Rydberg blockade on a 6×6 array, at detuning Δ = −1

36 atoms sit on a square grid of spacing 1:
  1  2  3  4  5  6
  7  8  9 10 11 12
 13 14 15 16 17 18
 19 20 21 22 23 24
 25 26 27 28 29 30
 31 32 33 34 35 36
A radius of 1.6 blockades 110 pairs. No such pair may be doubly excited. In units of half the Rabi frequency, H = −Σ σˣᵢ − Δk on the allowed configurations, where k counts excited atoms and Δ = −1. Bound the lowest energy E₀.

Bounds, including those on Hψ/ψ, ⟨k⟩ and the cliques' levels, are rounded outwards (lower ones down, upper ones up). Widths come from the printed bounds.

Keeping the blockade only inside the cliques {1,2,7,8}, {3,4,9,10}, {5,6,11,12}, {13,14,19,20}, {15,16,21,22}, {17,18,23,24}, {25,26,31,32}, {27,28,33,34}, {29,30,35,36} enlarges the space, which can only lower the energy. Each clique is then a superatom whose drive grows as √size, with lowest level −(−1 + √(1 + 4×4))/2 > −1.562, so E₀ ≥ −9×1.562 = −14.058.

Off-diagonal elements are ≤ 0, so E₀ ≥ min Hψ/ψ for any ψ > 0 (Barta). The N(k) configurations with k excitations leave at most F(k) atoms free to be excited. Take ψ = 0.39ᵏ. Then Hψ/ψ (last column) is lowest for an excited set that leaves the most free:
k | N | such a set | its free atoms | F | −k/0.39 + k − 0.39F ≥
0 | 1 | {} | {1…36} | 36 | −14.04
1 | 36 | {1} | {3,4,5,6,9…36} | 32 | −14.05
2 | 520 | {1,3} | {5,6,11…36} | 28 | −14.05
3 | 3920 | {1,3,5} | {13…36} | 24 | −14.06
4 | 16,834 | {1,3,5,13} | {15,16,17,18,21…36} | 20 | −14.06
5 | 42,368 | {1,3,5,13,15} | {17,18,23…36} | 16 | −14.07
6 | 62,266 | {1,3,5,13,15,17} | {25…36} | 12 | −14.07
7 | 51,504 | {1,3,5,13,15,17,25} | {27,28,29,30,33,34,35,36} | 8 | −14.07
8 | 21,792 | {1,3,5,13,15,17,25,27} | {29,30,35,36} | 4 | −14.08
9 | 3600 | {1,3,5,13,15,17,25,27,29} | {} | 0 | −14.08
So this ψ gives E₀ ≥ −14.08. From above, ψ = 0.35ᵏ weights the rows by N×0.1225ᵏ, mostly k = 0 (3.9%), k = 1 (17.2%), k = 2 (30.5%), k = 3 (28.1%), k = 4 (14.8%) and k = 5 (4.6%). The unrounded weights give ⟨k⟩ ≥ 2.501, so E₀ ≤ −(−1 + 2/0.35)⟨k⟩ ≤ −11.79.

Now let ψ be any function of k. Barta gives E₀ ≥ −14.06 if every ratio r(k) = ψ(k+1)/ψ(k) has F(k)r(k) ≤ 14.06 + k − k/r(k−1). Rounding each down:
  r(0) = 14.06/36 → 0.3905
  r(1) = (14.06 + 1 − 1/0.3905)/32 → 0.3905
  r(2) = (14.06 + 2 − 2/0.3905)/28 → 0.3906
  r(3) = (14.06 + 3 − 3/0.3906)/24 → 0.3908
  r(4) = (14.06 + 4 − 4/0.3908)/20 → 0.3912
  r(5) = (14.06 + 5 − 5/0.3912)/16 → 0.3924
  r(6) = (14.06 + 6 − 6/0.3924)/12 → 0.3974
  r(7) = (14.06 + 7 − 7/0.3974)/8 → 0.4306
  r(8) = (14.06 + 8 − 8/0.4306)/4 → 0.8703
and finally 14.06 + 9 − 9/0.8703 ≈ 13 ≥ 0. This is a tridiagonal eigenproblem with squared off-diagonals (k+1)F(k) = 36, 64, 84, 96, 100, 96, 84, 64, 36. Rayleigh's upper bound replaces F(k) by its mean (k+1)N(k+1)/N(k), giving 36, 2²×520/36 ≈ 57.8, 3²×3920/520 ≈ 67.8, 4²×16834/3920 ≈ 68.7, 5²×42368/16834 ≈ 62.9, 6²×62266/42368 ≈ 52.9, 7²×51504/62266 ≈ 40.5, 8²×21792/51504 ≈ 27.1, 9²×3600/21792 ≈ 13.4.

Barta's and Rayleigh's bounds, each optimized separately, with parameters counted after symmetry and widths relative to the 11.9781 that driving provably gains:
  ψ(k), from the two tridiagonal eigenvalues (9 parameters): [−14.0540, −11.8022], 19%
  a factor per excited atom (6 parameters, 0.5 s): [−14.0540, −11.9520], 18%
  × a function of k (14 parameters, 1 s): [−13.1376, −11.9565], 9.9%
  × a factor per free atom (19 parameters, 2 s): [−12.1512, −11.9772], 1.5%
  × pair factors at distance 2 in the blockade graph (39 parameters, 6 s): [−12.0590, −11.9776], 0.68%
  eigenvector (all 202,841 configurations, 0.8 s): [−11.9782, −11.9781]

Elsewhere ψ(k) gives [−7.46, −6.82] at Δ = −4, [−18.01, −14.75] at Δ = 0, [−29.13, −24.42] at Δ = 2 and [−181.79, −180.66] at Δ = 20. For large Δ the ends approach −9Δ − 36/Δ and −9Δ − 13.4/Δ.